Density-matrix bounds for BrBO as the B–O bond stretches, (8e, 8o)

The model geometry is linear, with these bond lengths in Å: B–O 1.20; B–Br 1.84. From there B–O is set to r = 1, 1.2, 1.4, 1.7, 2 and 2.4 Å, the pieces moving rigidly. At each point H is the Coulomb Hamiltonian of 8 electrons in the 8 natural orbitals of a ¹A₁ CASSCF/cc-pVDZ solution, with 20 inner orbitals (11 a₁, 1 a₂, 4 b₁, 4 b₂) kept full. This finite model is defined by its integrals in double precision, and its lower bounds say nothing about the continuum.

Orbitals at 1.2 Å (C2v labels; main atomic weights):
1 (a₁): σ(B–Br); Br 4p 60%, B 2s 24%
2 (a₁): σ(B–O); O 2p 67%, B 2p 18%
3 (b₁), 4 (b₂): π(B–O); O 2p 75%, B 2p 23%
5 (b₁), 6 (b₂): π*(B–O); B 2p 61%, O 2p 21%, non-valence 14%
7 (a₁): σ*(B–O, B–Br); B 2s 56%, Br 4p 14%, non-valence 13%
8 (a₁): σ*(B–O, B–Br); B 2p 40%, Br 4p 19%, non-valence 24%

E(r) is H's lowest singlet eigenvalue, in millihartree (mEh) from −2672.013 hartree. The correlation energy will mean its depth below the restricted Hartree–Fock solution of H that is reached from Φ, the closed-shell determinant of these orbitals with most weight in that state. How do the lower bounds hold up along this path, and do MP2 or coupled cluster fall below them?

Energy bounds are rounded outwards (lower ones down, upper ones up), and MP2, CCSD and CCSD(T) energies towards E. The bounds' gaps, and the percentages that follow, come from the printed numbers.

⟨H⟩ is linear in the one- and two-electron density matrices (the moments), so its minimum under conditions that every state obeys is a lower bound, here certified in interval arithmetic. The minimizing moments are called the optimum. With annihilators a, occupations n = a†a and their total N, ⟨B†B⟩ ≥ 0 for any linear combination B of monomials aa (D), a†a† (Q) or a†a (G). For aaa (T1) or a†aa (T2), the three-electron terms cancel in ⟨B†B + BB†⟩ ≥ 0. The moments are spin-invariant, and obey the sum rules ⟨X(N − 8)⟩ = ⟨XS_z⟩ = 0 for X = 1 or a†a.

Full CI gives the trial state Ψ (¹A₁), which is numerically exact, so the gaps below are the lower bounds' own slack.
r | natural occupations | weight of Φ | correlation energy | E ≤
1 Å | 1.99 1.98 1.97 1.97 0.03 0.03 0.02 0.01 | 0.96 | 108 | −11.277
1.2 Å | 1.98 1.98 1.96 1.96 0.04 0.04 0.03 0.01 | 0.94 | 130 | −130.411
1.4 Å | 1.98 1.96 1.95 1.95 0.05 0.05 0.04 0.02 | 0.92 | 152 | −93.266
1.7 Å | 1.98 1.93 1.93 1.92 0.08 0.07 0.07 0.02 | 0.89 | 176 | 23.22
2 Å | 1.98 1.90 1.90 1.85 0.15 0.10 0.10 0.02 | 0.83 | 168 | 126.55
2.4 Å | 1.98 1.79 1.79 1.67 0.36 0.20 0.20 0.02 | 0.66 | 112 | 211.60

Lower bounds, with each gap as a share of the correlation energy:
r | DQ | DQG | DQG+T1 | DQG+T1+T2
1 Å | −501 (453%) | −17.25 (5.5%) | −13.79 (2.3%) | −11.589 (0.29%)
1.2 Å | −791 (508%) | −137.74 (5.6%) | −133.95 (2.7%) | −130.971 (0.43%)
1.4 Å | −939 (556%) | −103.08 (6.5%) | −98.35 (3.3%) | −94.230 (0.63%)
1.7 Å | −1088 (631%) | 7.92 (8.7%) | 14.53 (4.9%) | 21.19 (1.2%)
2 Å | −1260 (825%) | 104.4 (13%) | 113.00 (8.1%) | 122.84 (2.2%)
2.4 Å | −1578 (1598%) | 183.9 (25%) | 193.31 (16%) | 205.93 (5.1%)
mean seconds | 0.2 | 0.3 | 0.7 | 3.8

Next is the DQG optimum, uncertified. An eigenvalue is the least value of a condition's mean square over B with coefficients of norm 1 (– if above −10⁻⁵). At 2.4 Å another singlet is so close that the optimum may resemble a mixture of states.
r | DQG gap | largest difference from Ψ's occupations | T1 eigenvalue | T2 eigenvalue | gap closed by T1
1 Å | 5.973 | 0.0029 | −0.0035 | −0.0046 | 58%
1.2 Å | 7.329 | 0.0046 | −0.0045 | −0.0058 | 52%
1.4 Å | 9.814 | 0.0071 | −0.0070 | −0.0091 | 48%
1.7 Å | 15.30 | 0.014 | −0.012 | −0.016 | 43%
2 Å | 22.15 | 0.028 | −0.019 | −0.024 | 39%
2.4 Å | 27.7 | 0.023 | −0.037 | −0.054 | 34%

At 1.2 Å, Ψ has the leading weights |22220000⟩ 0.941, |22111100⟩ 0.013, |22022000⟩ 0.0088 (digits are occupations of that point's natural orbitals, in order). The DQG optimum violates T1, for example on orbitals 1 [σ(B–Br)], 2 [σ(B–O)] and 7, 8 [σ*(B–O, B–Br)]. Take B₁ = a₈↑a₇↑a₁↑ and B₂ = a₈↑a₇↑a₂↑ (braces are anticommutators).
rounded mean of | Ψ | DQG
{B₁†, B₁} = n₁↑n₇↑n₈↑ + (1−n₁↑)(1−n₇↑)(1−n₈↑) = 1 − n₁↑ − n₇↑ − n₈↑ + n₁↑n₇↑ + n₁↑n₈↑ + n₇↑n₈↑ | 0.0006 | 0.0007
{B₂†, B₂} = n₂↑n₇↑n₈↑ + (1−n₂↑)(1−n₇↑)(1−n₈↑) | 0.0008 | −0.0003
{B₁†, B₂} = [n₇↑n₈↑ − (1−n₇↑)(1−n₈↑)]a†₁↑a₂↑ = −(1 − n₇↑ − n₈↑)a†₁↑a₂↑ | 0.0006 | 0.0015
The last column's −0.0003 for B₂ is already impossible, and the cross term makes it worse. For B = B₁ − B₂, ⟨B†B + BB†⟩ = 0.0007 − 0.0003 − 2×0.0015 = −0.0026, against 0.0002 in Ψ. Alone, this 2×2 block gives E ≥ −137.57, closing 2.3% of the gap.

That optimum also violates T2, for example on orbitals 1 [σ(B–Br)], 3 [π(B–O)] and 7, 8 [σ*(B–O, B–Br)]. Take B₁ = a†₃↓a₇↑a₁↑ and B₂ = a†₃↓a₈↑a₁↑.
rounded mean of | Ψ | DQG
{B₁†, B₁} = n₁↑(1−n₃↓)n₇↑ + (1−n₁↑)n₃↓(1−n₇↑) = n₃↓ − n₁↑n₃↓ + n₁↑n₇↑ − n₃↓n₇↑ | 0.0068 | 0.0055
{B₂†, B₂} = n₁↑(1−n₃↓)n₈↑ + (1−n₁↑)n₃↓(1−n₈↑) | 0.0048 | 0.0018
{B₁†, B₂} = [n₁↑(1−n₃↓) − (1−n₁↑)n₃↓]a†₇↑a₈↑ = (n₁↑ − n₃↓)a†₇↑a₈↑ | −0.0049 | −0.0046
In the last column the cross term's size exceeds the Cauchy–Schwarz limit √(0.0055×0.0018) = 0.0031. For B = B₁ + B₂, ⟨B†B + BB†⟩ = 0.0055 + 0.0018 − 2×0.0046 = −0.0019, against 0.0018 in Ψ. Alone, this 2×2 block gives E ≥ −137.70, closing 0.5% of the gap.

At 2.4 Å, where the DQG gap is largest in mEh, Ψ has the leading weights |22220000⟩ 0.658, |22111010⟩ 0.061, |21211100⟩ 0.061. The DQG optimum violates T1, for example on orbitals 2 [O 2pπ], 4 [σ(B–O)] and 5 [σ*(B–O)]. Take B₁ = a₄↑a₂↓a₂↑ and B₂ = a₅↓a₅↑a₄↑.
rounded mean of | Ψ | DQG
{B₁†, B₁} = n₂↑n₂↓n₄↑ + (1−n₂↑)(1−n₂↓)(1−n₄↑) = 1 − n₂↑ − n₂↓ − n₄↑ + n₂↑n₂↓ + n₂↑n₄↑ + n₂↓n₄↑ | 0.739 | 0.727
{B₂†, B₂} = n₄↑n₅↑n₅↓ + (1−n₄↑)(1−n₅↑)(1−n₅↓) | 0.027 | −0.002
{B₁†, B₂} = [n₄↑ + (1−n₄↑)]a†₂↑a†₂↓a₅↓a₅↑ = a†₂↑a†₂↓a₅↓a₅↑ | −0.080 | −0.078
The last column's −0.002 for B₂ is already impossible, and the cross term makes it worse. For B = B₁ + 6B₂, ⟨B†B + BB†⟩ = 0.727 − 36×0.002 − 12×0.078 = −0.281, against 0.751 in Ψ. Alone, this 2×2 block gains next to nothing.

That optimum also violates T2, for example on orbitals 3 [O 2pπ], 4 [σ(B–O)], 5 [σ*(B–O)] and 7 [π*(B–O, B–Br)]. Take B₁ = a†₇↓a₅↓a₅↑, B₂ = a†₃↓a₅↑a₄↓ and B₃ = a†₇↓a₅↑a₄↓.
rounded mean of | Ψ | DQG
{B₁†, B₁} = n₅↑n₅↓(1−n₇↓) + (1−n₅↑)(1−n₅↓)n₇↓ = n₇↓ + n₅↑n₅↓ − n₅↑n₇↓ − n₅↓n₇↓ | 0.126 | 0.121
{B₂†, B₂} = (1−n₃↓)n₄↓n₅↑ + n₃↓(1−n₄↓)(1−n₅↑) | 0.084 | 0.067
{B₃†, B₃} = n₄↓n₅↑(1−n₇↓) + (1−n₄↓)(1−n₅↑)n₇↓ | 0.052 | 0.037
{B₁†, B₂} = −[n₅↑ + (1−n₅↑)]a†₃↓a†₅↓a₇↓a₄↓ = −a†₃↓a†₅↓a₇↓a₄↓ | 0.056 | 0.087
{B₁†, B₃} = −[n₅↑(1−n₇↓) − (1−n₅↑)n₇↓]a†₅↓a₄↓ = −(n₅↑ − n₇↓)a†₅↓a₄↓ | 0.023 | 0.027
{B₂†, B₃} = −[n₄↓n₅↑ − (1−n₄↓)(1−n₅↑)]a†₇↓a₃↓ = (1 − n₄↓ − n₅↑)a†₇↓a₃↓ | −0.003 | −0.012
For B = B₁ − B₂ − B₃, the last column gives ⟨B†B + BB†⟩ = 0.121 + 0.067 + 0.037 − 2×0.087 − 2×0.027 − 2×0.012 = −0.027, against 0.098 in Ψ. Alone, this 3×3 block gains next to nothing.

MP2, CCSD (iterated from the CISD amplitudes) and CCSD(T) are floating-point values for the same H, on the restricted Hartree–Fock solution that Φ relaxes to. A value below a lower bound is marked with the first rung that shows it. A ? means that the printed bounds do not decide. Unmarked values lie above E.
r | HOMO–LUMO gap (hartree) | MP2 | CCSD | CCSD(T)
1 Å | 0.93 | −3.0 | −10.61 | −10.82
1.2 Å | 0.83 | −126.0 | −128.89 | −129.50
1.4 Å | 0.75 | −94.74 < DQG+T1+T2 | −90.1 | −91.78
1.7 Å | 0.65 | 23.52 | 31.0 | 25.01
2 Å | 0.60 | 192.4 | 136.9 | 125.65 ?
2.4 Å | 0.49 | 294.2 | 213.58 | 209.1 ?
MP2 is below this H's exact energy at 1.4 Å, by at least −94.230 − (−94.74) = 0.51 mEh (0.34% of the correlation energy).

One point's lower bound and another's upper bound enclose E(2.4 Å) − E(1.2 Å), which the trial energies put at 342.011.
conditions | at least | at most | width over that
DQG | 183.9 − (−130.411) = 314.311 | 211.60 − (−137.74) = 349.34 | 10%
DQG+T1 | 193.31 − (−130.411) = 323.721 | 211.60 − (−133.95) = 345.55 | 6.4%
DQG+T1+T2 | 205.93 − (−130.411) = 336.341 | 211.60 − (−130.971) = 342.571 | 1.8%
DQG proves that 1.2 Å is the lowest of these points in this orbital space, whereas DQ cannot rule out 1 Å, 1.4 Å, 1.7 Å, 2 Å or 2.4 Å.